Critical couplings of the tail 1/r⁶ + 4/r⁷ outside a hard core, from Birman–Schwinger traces

In the continuum in three dimensions, H = −∇² − g v(r) (ħ = 1, mass ½), with v(r) = 1/r⁶ + 4/r⁷ outside a hard core at r = 1, where the wavefunction vanishes. Bound states with ℓ = 0 appear at couplings g₁ < g₂ < …. Bound the first two from the sums Tₙ = Σⱼ gⱼ⁻ⁿ, then repeat for ℓ = 1 and for ℓ = 2.

Bounds are rounded outwards (lower ones down, upper ones up). Percentages come from the printed numbers.

At zero energy the decaying radial function is f/r, with f″ = −g v f and f(∞) = 1. It fits the core when the Jost function D(g) = f(1) vanishes. In f = Σ(−g)ⁿfₙ, with f₀ = 1, the step from v fₙ to fₙ₊₁ turns r^(−p) into r^(2−p)/((p − 2)(p − 1)). With D = Σ(−g)ⁿdₙ:

v f₀ = 1/r⁶ + 4/r⁷
f₁ = 1/(20r⁴) + 2/(15r⁵)
d₁ = 1/20 + 2/15 = 11/60 ≈ 0.1833333
v f₁ = 1/(20r¹⁰) + 1/(3r¹¹) + 8/(15r¹²)
f₂ = 1/(1440r⁸) + 1/(270r⁹) + 4/(825r¹⁰)
d₂ = 1/1440 + 1/270 + 4/825 = 2197/237600 ≈ 0.009246633
v f₂ = 1/(1440r¹⁴) + 7/(1080r¹⁵) + 146/(7425r¹⁶) + 16/(825r¹⁷)
f₃ = 1/(224640r¹²) + 1/(28080r¹³) + 73/(779625r¹⁴) + 1/(12375r¹⁵)
d₃ = 1/224640 + 1/28080 + 73/779625 + 1/12375 = 278279/1297296000 ≈ 0.0002145069
d₄ ≈ 2.849127×10⁻⁶, d₅ ≈ 2.448302×10⁻⁸, d₆ ≈ 1.471744×10⁻¹⁰

Decimals are shown rounded, and later steps use unrounded values. D is the determinant Π(1 − g/gⱼ) of a positive kernel, so T₁ = d₁, T₂ = d₁T₁ − 2d₂, and so on by Newton's identities:

T₂ = 121/3600 − 2197/118800 = 449/29700 ≈ 0.01511785
T₃ = 449/162000 − 2197/1296000 + 278279/432432000 = 11621/6756750 ≈ 0.001719910
T₄ ≈ 0.0003153168 − 0.0001397892 + 0.00003932627 − 0.00001139651 ≈ 0.0002034574
T₅ ≈ 0.00002424010, T₆ ≈ 2.892189×10⁻⁶

Positivity means Tₙ^(−1/n) < g₁ < Tₙ₋₁/Tₙ. By Bonferroni's inequalities, the first zero of D cut off at order n is a lower bound for odd n and an upper one for even n. A validated node count gives 8.3779308 < g₁ < 8.3779309, and brackets give each printed bound's relative error, from the middle of that interval.

n | Tₙ^(−1/n) | Tₙ₋₁/Tₙ | zero at order n
1 | 5.45 (35%) | none | 5.45 (35%)
2 | 8.13 (3.0%) | 12.13 (45%) | none
3 | 8.346 (0.38%) | 8.79 (4.9%) | 8.20 (2.1%)
4 | 8.3730 (0.059%) | 8.454 (0.91%) | 8.393 (0.18%)
5 | 8.37708 (0.010%) | 8.394 (0.19%) | 8.37720 (0.0087%)
6 | 8.37777 (0.0019%) | 8.3813 (0.040%) | 8.377959 (0.00034%)

Four traces also define a 2×2 Ritz problem, (T₁ − gT₂)(T₃ − gT₄) = (T₂ − gT₃)², or g² − 95.96099g + 736.8934 = 0. Its roots G₁ ≈ 8.4174 and G₂ ≈ 87.544 give g₁ ≤ 8.418, 1.9 times closer than T₃/T₄, and g₂ ≤ 87.6. Taking G₂⁻⁴ ≈ 1.70×10⁻⁸ out of T₄ raises that trace's bound from 8.37301 to g₁ ≥ 8.37318, which removes 3.5% of its error. Taking G₁⁻² ≈ 0.014114 out of T₂ gives g₂ ≥ 31.5, which is 18% below the node count's g₂ ≈ 38.380.

For ℓ = 1, the divisor is (p − 2)(p + 1):
v f₀ = 1/r⁶ + 4/r⁷
f₁ = 1/(28r⁴) + 1/(10r⁵)
d₁ = 1/28 + 1/10 = 19/140 ≈ 0.1357143
v f₁ = 1/(28r¹⁰) + 17/(70r¹¹) + 2/(5r¹²)
f₂ = 1/(2464r⁸) + 17/(7560r⁹) + 1/(325r¹⁰)
d₂ = 1/2464 + 17/7560 + 1/325 = 123923/21621600 ≈ 0.005731444
v f₂ = 1/(2464r¹⁴) + 23/(5940r¹⁵) + 1483/(122850r¹⁶) + 4/(325r¹⁷)
f₃ = 1/(443520r¹²) + 23/(1235520r¹³) + 1483/(29238300r¹⁴) + 2/(43875r¹⁵)
d₃ = 1/443520 + 23/1235520 + 1483/29238300 + 2/43875 ≈ 0.0001171755
d₄ ≈ 1.410674×10⁻⁶
T₂ = 361/19600 − 123923/10810800 = 13159/1891890 ≈ 0.006955478
T₃ = 250021/264864600 − 2354537/3027024000 + 6029783/17153136000 = 621547/1200719520 ≈ 0.0005176455
T₄ ≈ 0.00007025188 − 0.00003986494 + 0.00001590239 − 5.642695×10⁻⁶ ≈ 0.00004064664
Then g² − 129.8005g + 1481.922 = 0, so 12.524 ≤ g₁ ≤ 12.65 and, from T₂, 37.6 ≤ g₂ ≤ 117.2.

For ℓ = 2, the divisor is (p − 2)(p + 3):
v f₀ = 1/r⁶ + 4/r⁷
f₁ = 1/(36r⁴) + 2/(25r⁵)
d₁ = 1/36 + 2/25 = 97/900 ≈ 0.1077778
v f₁ = 1/(36r¹⁰) + 43/(225r¹¹) + 8/(25r¹²)
f₂ = 1/(3744r⁸) + 43/(28350r⁹) + 4/(1875r¹⁰)
d₂ = 1/3744 + 43/28350 + 4/1875 = 577471/147420000 ≈ 0.003917182
d₃ ≈ 0.00007162969, d₄ ≈ 7.890014×10⁻⁷
T₂ = 9409/810000 − 577471/73710000 = 2581/682500 ≈ 0.003781685
T₃ ≈ 0.0004075816 − 0.0004221852 + 0.0002148891 ≈ 0.0002002855
T₄ ≈ 0.000021586324 − 0.000014813549 + 7.720089×10⁻⁶ − 3.156006×10⁻⁶ ≈ 0.00001133686
Then g² − 168.3898g + 2641.327 = 0, so 17.234 ≤ g₁ ≤ 17.51 and, from T₂, 43.9 ≤ g₂ ≤ 150.9.

In these two cases node counts give g₁ ≈ 12.540 and 17.272, and g₂ ≈ 47.332 and 56.835, so g₂/g₁ goes from 4.58 to 3.77 and 3.29. Bargmann's 1/T₁ now falls short of g₁ by 41% and 46%, and T₂^(−1/2) by 4.4% and 5.9%. Since 17.51 < 31.5, the first ℓ = 2 level binds before the second ℓ = 0 level.